Quantum Max Cut on a graph with 9 vertices and 15 edges

On 9 qubits, hᵢⱼ = (1 − SWAPᵢⱼ)/2 projects on a singlet. Bound the top eigenvalue λ of Σ hᵢⱼ over the 15 edges 1–2, 1–5, 1–6, 2–3, 2–4, 3–4, 3–5, 4–5, 5–6, 5–8, 5–9, 6–7, 7–8, 7–9, 8–9.

Bounds are rounded outwards (lower ones down, upper ones up). Percentages come from the printed bounds, and the share of λ that the matching achieves is rounded down.

Any state's score bounds λ from below. A maximum cut, {1,3,4,6,8,9} | {2,5,7}, misses 1–6, 3–4, 8–9, and scores 12/2 as a product state. Singlets on the matching 1–5, 2–4, 6–7, 8–9 leave 1/4 on the other edges, and score 4 + 11/4 = 6.75.

From above, a star of d edges has Σh ≤ (d+1)/2, so the positive parts of 2⟨h⟩ − 1 form a fractional matching. Its dual, yᵢ + yⱼ ≥ 1 with y = 1/2 on every vertex, gives λ ≤ (15 + 4.5)/2 = 9.75.

Squares of Hermitian operators are nonnegative, and expand by h² = h and {hᵢⱼ, hᵢₖ} = (hᵢⱼ + hᵢₖ − hⱼₖ)/2. Images are under the 8 symmetries generated by (3 4), (8 9) and (1 6)(2 7)(3 8)(4 9).
  (2 − (h₁₂ + h₂₃ + h₂₄))² = 4 − 2(h₁₂ + h₂₃ + h₂₄) − 0.5(h₁₃ + h₁₄ + h₃₄), weight 48, 2 images
  (5 − 2(h₃₅ + h₄₅ + h₅₈ + h₅₉))² = 25 − 10(h₃₅ + h₄₅ + h₅₈ + h₅₉) − 2(h₃₄ + h₃₈ + h₃₉ + h₄₈ + h₄₉ + h₈₉), weight 3
  (3 − 2(h₁₅ + h₁₆ + h₅₆))² = 9 − 6(h₁₅ + h₁₆ + h₅₆), weight 16
  (3 − 2(h₃₄ + h₃₅ + h₄₅))² = 9 − 6(h₃₄ + h₃₅ + h₄₅), weight 11, 2 images
The weighted sum is ≥ 0, with constant 2×48×4 + 3×25 + 16×9 + 2×11×9 = 801. Dropping non-edges, each coefficient of −h should reach 96:
  1–2, 6–7: 48×2 = 96
  1–5, 5–6: 16×6 = 96
  1–6: 16×6 = 96
  2–3, 2–4, 7–8, 7–9: 48×2 = 96
  3–4, 8–9: 48×0.5 + 3×2 + 11×6 = 96
  3–5, 4–5, 5–8, 5–9: 3×10 + 11×6 = 96
So λ ≤ 801/96 < 8.3438.

Diagonalization certifies 7.58578 ≤ λ ≤ 7.58579. Measured from the lower end, the stars are 29% off and these squares 10%. At level k of a hierarchy, a semidefinite program finds the best sum of squares of degree-k polynomials in Paulis or swaps:
  Pauli level 1 (13 moments): λ ≤ 10.5880, 40% off
  swap level 1 (102 moments): λ ≤ 7.8752, 3.8% off
  Pauli level 2 (102 moments): λ ≤ 7.6940, 1.4% off
  swap level 1 plus products of two edges (249 moments, 0.2 s): λ ≤ 7.58579, <0.001% off

Uncertified ⟨h⟩ at swap level 1 (in brackets, one of several top eigenstates, symmetrized), for one edge of each symmetry class: 0.73 (0.79) on 1–2, 0.39 (0.43) on 1–5, 0.61 (0.42) on 1–6, 0.54 (0.46) on 2–3, 0.37 (0.50) on 3–4, 0.53 (0.47) on 3–5.

Total spin 9/2 scores 0. For each lower total spin S, the top eigenvalue, and its bound from swap level 1 with ⟨hS²⟩ = S(S+1)⟨h⟩ imposed:
  S = 7/2, irrep [8,1], dimension 9 − 1 = 8: x/2 ≈ 3.651, where x² − 11x + 27 = 0; bound 3.652
  S = 5/2, irrep [7,2], dimension 36 − 9 = 27: 5.672; bound 5.815
  S = 3/2, irrep [6,3], dimension 84 − 36 = 48: 7.480; bound 7.531
  S = 1/2, irrep [5,4], dimension 126 − 84 = 42: 7.586; bound 7.829
Only S = 1/2 has a bound reaching λ.

By the printed squares alone, the matching achieves 6.75/8.3438 ≥ 80.8% of λ.